An off-centre donor in a parabolic well and a perpendicular magnetic field

The confinement has ω_z = 2, and B = 3 lies along z. In effective atomic units and without spin, H = ½(p + A)² + 2(z − 0.5)² − 1/r, with A = (−1.5y, 1.5x, 0). Enclose E, the lowest level with L_z = m = −3, in the 3D continuum.

Bounds, including intermediate ones, are rounded outwards (lower ones down, upper ones up), and each ε up to which W ≥ 0 is proved is rounded down. Gaps and percentages come from the printed numbers.

In this sector H = H₀ − 1/r with H₀ = ½p² + 1.125ρ² + 2z² − 2z − 4, where ρ² = x² + y². Its transverse frequency is 1.5. Its spectrum in the sector starts at E₀ = 4·1.5 + 0.5·2 − 4.5 = 2.5.

Dropping the harmonic terms leaves the Coulomb level n = 4, so E ≥ −1/32 − 4.5. By the diamagnetic inequality, 0.235(p + A)² − 1/r ≥ −0.5/0.47. The rest of H is at least 1.5230, so E ≥ 0.4591. The tangent 1.125ρ² ≥ 4.4237 − 4.34875/ρ² turns |m| = 3 into 0.55 and n into 1.55, so dropping the well in z, E ≥ −0.2845. Giving 0.046p² to the attraction puts its level n = 4 at −0.03125/0.092. Then H₀ − 0.046p² starts at 7·√0.908 − 4.5 ≥ 2.1702. Together, E ≥ 1.8305. From above, the trial function r³ e^(−λr) with nℓ = 4f has ⟨H⟩ = 0.5λ² − 0.25λ − 4 + 27.5/λ², and λ = 2.8 gives E ≤ 2.7277.

To prove E ≥ ε, show that H − ε has no negative eigenvalue. For a share t of the kinetic energy, write H − ε = [t(p² + λ²)/2 − 1/r] + W. The bracket is diagonal in the Sturmians, which are Coulomb functions with the common exponent λ and ⟨1/r⟩ = 1. Its entries are tλn − 1, with n = radial nodes + ℓ + 1, so only the first few are negative. If W ≥ 0, then W ≥ WP(PWP)⁻¹PW for any projector P (Aronszajn), and with P on a few Sturmians that leaves a finite matrix. For one function φ, with w = ⟨s, Wφ⟩ on each Sturmian s, the determinant changes sign, so that one negative eigenvalue is lifted, if ⟨φ, Wφ⟩ + Σw²/(tλn − 1) < 0. Sturmians left out of a table have w = 0.

Take t = 0.0784, λ = 3 and ε = 1.867. Then H₀ − 0.0392p² starts at 7·√0.9216 − 4.5 ≥ 2.2200. That is at least ε + tλ²/2 = 2.2198, so W ≥ 0. For the single Sturmian φ with nℓ = 4f,
  Wφ = [11.0592/r − 10.367 + 1.125ρ² + 2z² − 2z]φ.
The table has each operator's element between s and φ at λ = 1. By scaling, w is their sum with the weights −10.367/3 ≈ −3.45567, 1.125/3³ ≈ 0.0416667, 2/3³ ≈ 0.0740741 and −2/3² ≈ −0.222222, plus 11.0592 for s = φ.
s (nℓ) | overlap | ρ² | z² | z | w | tλn − 1 | w²/(tλn − 1)
4f | 4 | 80 | 10 | 0 | 1.3106 | −0.0592 | −29.015
5f | −√2 | −60√2 | −15√2/2 | 0 | 0.56584 | 0.176 | 1.8192
5g | 0 | 0 | 0 | 5√2 | −1.5713 | 0.176 | 14.028
6f | 0 | 40 | 5 | 0 | 2.0370 | 0.4112 | 10.091
6g | 0 | 0 | 0 | −√5 | 0.49690 | 0.4112 | 0.60046
6h | 0 | −8√5 | 8√5 | 0 | 0.57972 | 0.4112 | 0.81730
7f | 0 | −4√30/3 | −√30/6 | 0 | −0.37191 | 0.6464 | 0.21398
7h | 0 | 4√15/3 | −4√15/3 | 0 | −0.16735 | 0.6464 | 0.043326
The last column and ⟨φ, Wφ⟩ = 1.3106 add up to −0.091 < 0. That lifts the bracket's only negative entry, so E ≥ 1.867.

Now P takes all Sturmians with n ≤ N. The upper bound is Rayleigh–Ritz's in the same shells, with its own λ, and both are checked in interval arithmetic.
N | functions | λ | t | lower | upper | gap/binding | seconds, given λ
4 | 1 | 2.9 | 0.082 | 1.862 | 2.73 | 1.4 | 0.02
5 | 3 | 4 | 0.0544 | 1.871 | 2.11 | 0.38 | 0.02
6 | 6 | 4.5 | 0.04574 | 1.8745 | 1.948 | 0.12 | 0.02
8 | 15 | 4.5 | 0.04551 | 1.87807 | 1.8840 | 0.0095 | 0.02
10 | 28 | 4.5 | 0.04549 | 1.878270 | 1.87890 | 0.0010 | 0.03
13 | 55 | 5 | 0.03877 | 1.8783386 | 1.878352 | 2.2e-5 | 0.04
17 | 105 | 5 | 0.03877 | 1.87833864 | 1.87833891 | 4.3e-7 | 0.07
λ and t are only roughly tuned in each row, so a row can do worse than an earlier bound. The binding energy obeys 0.62166109 ≤ E₀ − E ≤ 0.62166136, and relative gaps use its lower end. The earlier lower bounds fall short of the best upper one by 1030% (free atom), 228% (diamagnetic inequality), 348% (tangent), 7.7% (shared kinetic energy) and 1.8% (one-function projection). For a host like InP (mass 0.08, permittivity 12.5) the energy unit is 13.9 meV, so this level lies about 8.64 meV below E₀ at 28.9 T.

Keeping only the lowest angular momenta, at N = 13 and the same λ, with t searched afresh:
max ℓ | its weight in ψ at N = 17 (uncertified) | lower | upper
3 | 0.81251 | 1.842 | 2.39
4 | 0.18347 | 1.8777 | 1.899
5 | 0.00321 | 1.87801 | 1.8824
6 | 6.9e-4 | 1.878295 | 1.87927
7 | 1.2e-4 | 1.878318 | 1.878365

At N = 13 and λ = 5, a small t leaves more Sturmians with tλn < 1, and a large t makes W ≥ 0 fail sooner:
t | 1/(tλ) | W ≥ 0 is proved up to ε = | lower
0.004 | 50.0 | 2.4359 | none found
0.01 | 20.0 | 2.3399 | none found
0.02 | 10.0 | 2.1796 | 1.8766
0.03877 | 5.16 | 1.8783386 | 1.8783386
0.077 | 2.60 | 1.2626 | 1.262

The best Ritz function's moments (uncertified), with the first trial's in brackets, are ⟨1/r⟩ ≈ 0.630 (0.700), ⟨ρ²⟩ ≈ 2.55 (2.55), ⟨z²⟩ ≈ 0.469 (0.319) and ⟨z⟩ ≈ 0.473 (0).

Other levels, bounded the same way:
sector | level | lower | upper | level − E ≥ | ≤
m = 0 | 1 | 1.06131 | 1.06132 | −0.81703 | −0.81701
m = −1 | 1 | 1.59150 | 1.59151 | −0.28684 | −0.28682
m = −2 | 1 | 1.77559 | 1.77561 | −0.10275 | −0.10272

Varying B:
B | E₀ | binding at least | at most
1.05 | 1.525 | 0.39337 | 0.39338
2.1 | 2.05 | 0.53394 | 0.53396
3 | 2.5 | 0.62166 | 0.62167
4.2 | 3.1 | 0.71479 | 0.71480